Three qubits on a chain with antisymmetric exchange, and one mode with transverse coupling

With Pauli matrices X, Y, Z and an untruncated oscillator a, in units of a's quantum,
H = 0.5(Z₁ + Z₂ + Z₃) + X₁Z₂ − Z₁X₂ + X₂Z₃ − Z₂X₃ + a†a + 0.6(X₁ − X₃)(a + a†).
Bound the ground energy E from below, by sums of squares and by constraints on the ground state's moments.

Bounds are rounded outwards (lower ones down, upper ones up). Gaps and percentages come from the printed numbers.

H is real. A Ritz state with up to 12 quanta gives E ≤ −4.37866412, which is S ≈ 1.13 below the uncoupled level at −3.247. Dropping the square A†A with A = 0.6(X₁ − X₃) + a leaves −0.72 + 0.5(Z₁ + Z₂ + Z₃) + X₁Z₂ − Z₁X₂ + X₂Z₃ − Z₂X₃ + 0.72X₁X₃, so E ≥ −4.4856, a gap of 0.095 S.

Any other squares A†A may be dropped too, if what remains acts on the qubits alone. Letting A combine a, a† and qubit operators of the same symmetry gives −4.3811, closing 98% of that gap. Further terms in A, the best pair first, with the runners-up in brackets:
Z₂a and Z₂a†: −4.378696, 99.97% closed (in their place, the pair with X₁X₃a would reach about −4.378699 and that with X₁a −4.378735).

Allowing every A that is linear in the oscillator is the same as minimizing ⟨H⟩ over moments of degree 2 with all ⟨A†A⟩ ≥ 0, and gives −4.37866428. An eigenstate also has ⟨[H, O]⟩ = 0.
A ground state has ⟨O†[H, O]⟩ ≥ 0 as well, since O cannot lower its energy. One case limits the fourth moment:
O = a²: ⟨1.2(X₁a†²a − X₃a†²a) + 2a†²a²⟩ ≤ 0.

In the table O runs over the products whose commutator fits the degree, and ⟨Oᵢ†[H, Oⱼ]⟩ is a positive matrix. A row keeps the bound from a subset of its constraints if that came out higher.
constraints | moments | lower bound | gap/S | time
degree 2: squares | 199 | −4.37866428 | 1.4e-7 | 60 ms
and [H, O] | 199 | −4.37866415 | 2.7e-8 | 70 ms
and O†[H, O] | 199 | −4.37866415* | 2.7e-8 | 0.6 s
degree 4: squares alone | 491 | −4.37866428 | 1.4e-7 | 0.4 s
and O†[H, O] for O = a² | 491 | −4.37866418 | 5.3e-8 | 0.5 s
and [H, O] | 491 | −4.37866415 | 2.7e-8 | 0.7 s
and O†[H, O] | 491 | −4.37866415* | 2.7e-8 | 10 s
*Proved, but the solver was too inaccurate to tell whether these constraints give more.
Squares of degree 4 alone gain nothing, as their quartic terms cannot cancel. The solver's residuals are bounded with the ground state's ‖aᵏψ‖ ≤ 1.2ᵏ, which follows from taking those powers for O. Maximizing ⟨H⟩ under the last row's constraints gives E ≤ −4.3786598 with no trial state.

With ⟨H⟩ held below the Ritz bound, the sixth row encloses these moments of the equal mixture of ground states:
moment | first row's optimum (uncertified) | proved
⟨Z₁⟩ | −0.177 | [−0.1767, −0.1766]
⟨Z₂⟩ | −0.886 | [−0.8857, −0.8856]
⟨Z₃⟩ | −0.177 | [−0.1767, −0.1766]
⟨X₁Z₂⟩ | −0.922 | [−0.9225, −0.9224]
⟨Z₁X₂⟩ | 0.329 | [0.3294, 0.3295]
⟨X₂Z₃⟩ | −0.329 | [−0.3295, −0.3294]
⟨Z₂X₃⟩ | 0.922 | [0.9224, 0.9225]
⟨X₁a⟩ | −1.035 | [−1.0349, −1.0348]
⟨X₃a⟩ | 1.035 | [1.0348, 1.0349]